Cutting a C₂₂H₁₆ cation with four hexagons into fragments: lower bounds in the Hubbard model

The neutral parent is C₂₂H₁₆, with the SMILES C=Cc1cccc2c1ccc1c3cccc(C=C)c3ccc21. Its 22 carbons, numbered in that order, have one π orbital each, and the 25 bonds are 1–2–…–18, 19–20–21–22, 3–8, 7–22, 11–22, 12–19 and 16–19. The Hamiltonian is H = −t Σ hᵢⱼ + U Σ nᵢ↑nᵢ↓, where hᵢⱼ = Σσ (c†ᵢσ cⱼσ + h.c.) hops along a bond. Here t = 1 and U = 8, so energies are in units of t.

We bound E₀, the lowest energy of this finite lattice model with 21 π electrons, using interacting pieces of at most six atoms.

Bounds are rounded outwards (lower ones down, upper ones up). Gaps and percentages come from the printed numbers.

From above, the best determinant found gives −7.168 and a matrix-product state of bond dimension 300 gives E₀ ≤ −9.778, with a hopping energy of −16.4. For a lower bound, put xᵢ = nᵢ − 1 and qᵢ = xᵢ²/2. Since Σxᵢ = −1, the on-site terms equal 8Σqᵢ − 4, and any multiple μ(Σxᵢ + 1) can be subtracted. If H is cut into pieces, E₀ is at least the sum of their lowest eigenvalues, each taken over all electron numbers N and spins S (Anderson's bound).

Start with the bonds. Each term is shared equally among those of the 25 pieces that contain it. Here μ = −3.6, which leaves a constant of −0.4. Like pieces share a row.

piece | how many | N, S | energy ≥
−h₁₂ + 8q₁ + 4q₂ + 3.6x₁ + 1.8x₂ | 2 | 1, 1/2 | −0.705
−h₂₃ + 4q₂ + (8/3)q₃ + 1.8x₂ + 1.2x₃ | 10 | 2, 0 | −0.953
−h₃₈ + (8/3)(q₃ + q₈) + 1.2(x₃ + x₈) | 7 | 2, 0 | −1.071
−h₄₅ + 4(q₄ + q₅) + 1.8(x₄ + x₅) | 6 | 2, 0 | −0.829

So E₀ ≥ −0.4 − 2×0.705 − 10×0.953 − 7×1.071 − 6×0.829 = −23.811. The pieces' ground states disagree: ⟨q₂⟩ is 0.094 in {2, 3} but 0.275 in {1, 2} (the symmetry-averaged trial state has 0.043). Moving a little of a term to the piece where it contributes the higher energy raises the sum.

The next table tunes the shares, then adds a free-electron piece that spans the whole graph (its minimum is −Σ|one-electron levels|), and then lets overlapping pieces trade terms Sᵢ·Sⱼ, xᵢxⱼ and longer hops that cancel in the sum. Each entry has its own tuned μ. A piece that lies inside a larger one is dropped. A linking piece is a bond that those rings miss, with its neighbours if that makes at most six.

pieces | how many | atoms in each | equal | tuned | free piece | trades | gap/hopping energy | seconds
bonds | 25 | 2 | −23.76 | −23.59 | −20.99 | −20.99 | 68% | 3.8
stars (an atom and its neighbours) | 20 | 3–4 | −14.40 | −12.86 | −12.86 | −12.79 | 18% | 6.2
connected triples | 36 | 3 | −16.20 | −14.78 | −14.78 | −14.73 | 30% | 11
hexagons with linking pieces | 6 | 5–6 | −12.58 | −12.22 | −12.22 | −12.12 | 14% | 14
connected sets of four | 62 | 4 | −15.89 | −12.45 | −12.45 | −12.27 | 15% | 59
bonds with all their neighbours | 23 | 4–6 | −14.08 | −11.89 | −11.89 | −11.69 | 12% | 73

For the bonds with all their neighbours, the three steps remove 51%, 0% and 5% of the equal shares' gap.

Here is a whole certificate on the hexagons with linking pieces, with the shares from the column “tuned” rounded. Here μ = −2.6, which leaves a constant of −1.4. Copies are images under the twofold symmetry of H. A piece's slack is its mean in the symmetry-averaged trial state less its bound.

piece | copies | N, S | energy ≥ | slack
−(h₁₂ + h₂₃) − 0.4h₃₄ − 0.6h₃₈ + 8(q₁ + q₂) + 5.3q₃ + 1.4q₄ + 1.7q₈ + 2.6(x₁ + x₂) + 1.6x₃ + 0.4x₄ + 0.5x₈ | 2 | 5, 1/2 | −1.206 | 0.213
−0.6h₃₄ − 0.4(h₃₈ + h₇₈) − (h₄₅ + h₅₆ + h₆₇) + 2.7q₃ + 6.6q₄ + 8(q₅ + q₆) + 3.4q₇ + 2.2q₈ + x₃ + 2.2x₄ + 2.6(x₅ + x₆) + 1.2x₇ + 0.6x₈ | 2 | 5, 1/2 | −1.858 | 0.328
−0.6h₇₈ − (h₇,₂₂ + h₈₉ + h₉,₁₀ + h₁₀,₁₁) − 0.5h₁₁,₂₂ + 4.6q₇ + 4.1q₈ + 8(q₉ + q₁₀) + 3.6q₁₁ + 4.4q₂₂ + 1.4x₇ + 1.5x₈ + 2.6(x₉ + x₁₀) + 1.3(x₁₁ + x₂₂) | 2 | 5, 1/2 | −2.397 | 0.730

So E₀ ≥ −1.4 − 2×1.206 − 2×1.858 − 2×2.397 = −12.322. The slacks of all copies add up to 2.542, which is this certificate's gap up to rounding, and 57% of that lies in the piece on {7, 8, 9, 10, 11, 22} and its image. The best entry in the table of all the cuts gives −11.69 ≤ E₀ ≤ −9.778.